Weighted Anderson clusters for the spin-(1, ½) Heisenberg comb

Each cell n ∈ ℤ has spins aₙ and bₙ of lengths 1 and ½ (ħ = 1), and

H = Σₙ [aₙ·aₙ₊₁ − 2 aₙ·bₙ].

Bound the ground-state energy per cell, e, by sharing each coupling among its copies in a finite cluster, equally and then optimally.

Gaps and percentage ranges come from the printed, rounded bounds, and the ranges are rounded outwards (lower ends down, upper ends up).

If the translates of K add up to H, then e is at least K's lowest level. All bounds are verified and rounded outwards. On the consecutive sites a₁, b₁, a₂, equal shares give

K = a₁·a₂ − 2 a₁·b₁.

For total spin ½, with a₁ + b₁ of length ½ or 3/2, the matrix is [[2/3, −√2/3], [−√2/3, −8/3]]. The sectors of K begin at −1 − √3 ≈ −2.7321 for total spin ½ (2 multiplets), (1 − √21)/2 ≈ −1.791 for 3/2 (2) and 0 for 5/2 (1). So e ≥ −2.733.

On the consecutive sites a₁, b₁, a₂, b₂, a₃ (written a₁…a₃), equal shares give

K = (1/2) (a₁·a₂ + a₂·a₃) − a₁·b₁ − a₂·b₂.

The sectors of K begin at −2.013 for total spin 0 (4 multiplets), −2.439 for 1 (9), −2.082 for 2 (8), −1.277 for 3 (4) and 0 for 4 (1). So e ≥ −2.439.

The lowest multiplet has ⟨a₁·a₂⟩ = −1.39 and ⟨a₂·a₃⟩ = −1.52; ⟨a₁·b₁⟩ = 0.484 and ⟨a₂·b₂⟩ = 0.496. To first order, moving part of a positive coupling to a copy with a higher mean, or of a negative coupling to a copy with a lower mean, raises the level. Optimizing and rounding gives

K = 0.6 a₁·a₂ + 0.4 a₂·a₃ − 2 a₁·b₁.

The sectors of K begin at −2.043 for total spin 0, −2.428 for 1, −2.428 for 2, −1.440 for 3 and 0 for 4. So e ≥ −2.428. These shares leave b₂ out altogether.

Matrix-product states of bond dimension χ give e ≤ −2.214 (χ = 2), −2.260 (χ = 4), −2.281 (χ = 8), −2.285 (χ = 16) and −2.287 (χ = 32 to 48). For 10 of the 16 clusters tried, picked by their results, the table has the lower bound with equal shares, that level's total spin, and the bound with optimized shares. A gap is the distance to −2.287 as a fraction of |e| ≈ 2.287.

cluster | spins | states | equal shares | total spin | gap | optimized | gap | time
a₁b₁a₂ | 3 | 18 | −2.733 | ½ | 20% | −2.733 | 20% | 0.01 s
a₁…b₂ | 4 | 36 | −2.733 | 0 | 20% | −2.733 | 20% | 0.01 s
a₁…a₃ | 5 | 108 | −2.439 | 1 | 6.6% | −2.428 | 6.2% | 0.03 s
a₁…b₃ | 6 | 216 | −2.403 | 3/2 | 5.1% | −2.399 | 4.9% | 0.04 s
a₁…a₄ | 7 | 648 | −2.417 | ½ | 5.7% | −2.386 | 4.3% | 0.1 s
a₁…b₄ | 8 | 1296 | −2.405 | 0 | 5.2% | −2.383 | 4.2% | 0.2 s
b₁…b₅ | 9 | 2592 | −2.405 | ½ | 5.2% | −2.383 | 4.2% | 0.3 s
a₁…a₅ | 9 | 3888 | −2.373 | 1 | 3.8% | −2.345 | 2.5% | 0.8 s
a₁…b₅ | 10 | 7776 | −2.352 | 3/2 | 2.8% | −2.335 | 2.1% | 0.8 s
b₁…b₆ | 11 | 15552 | −2.352 | degenerate | 2.8% | −2.335 | 2.1% | 1 s

So −2.335 ≤ e ≤ −2.287. The lower bound comes from the row a₁…b₅, whose shares are listed below. The cluster b₁…b₅, which cuts a₁·a₂, a₁·b₁ on the left and a₅·a₆ on the right, leaves an optimized gap of 0.096, which is 1.7 times the 0.058 of a₁…a₅, which cuts a₀·a₁ on the left and a₅·a₆, a₅·b₅ on the right. On a₁…b₄ optimizing gains 0.022. With the rest kept equal, reweighting aₙ·aₙ₊₁ alone recovers 97% of the unrounded gain; aₙ·bₙ alone, 2% (separate gains need not add up).

On a₁…b₅, the rounded shares below, listed from left to right, prove e ≥ −2.335. At the optimum, some state of the lowest level gives all copies of a term one mean. The means are uncertified.

term | copies' means at equal shares | new shares | common mean at the optimum | trial state
aₙ·aₙ₊₁ | −1.49, −1.28, −1.28, −1.49 | 0.17, 0.33, 0.33, 0.17 | −1.364 | −1.310
aₙ·bₙ | 0.48, 0.49, 0.48, 0.49, 0.48 | −0.32, −0.36, −0.64, −0.36, −0.32 | 0.485 | 0.489

The classical energy is −2, so fluctuations deepen it by 14.3 to 16.8%. Linear spin-wave theory gives −2.2696, above [−2.335, −2.287].

With coupling J on aₙ·bₙ, the cluster a₁…a₃ has these rounded best shares. The upper bounds use χ ≤ 16.

J | equal-share bound | shares of aₙ·aₙ₊₁ | aₙ·bₙ | e ≥ | e ≤
−0.5 | −1.720 | 0.55, 0.45 | −0.5, 0 | −1.711 | −1.575
−1 | −1.955 | 0.55, 0.45 | −1, 0 | −1.944 | −1.804
−3 | −2.932 | 7/12, 5/12 | −3, 0 | −2.920 | −2.777
−4 | −3.427 | 0.6, 0.4 | −4, 0 | −3.416 | −3.272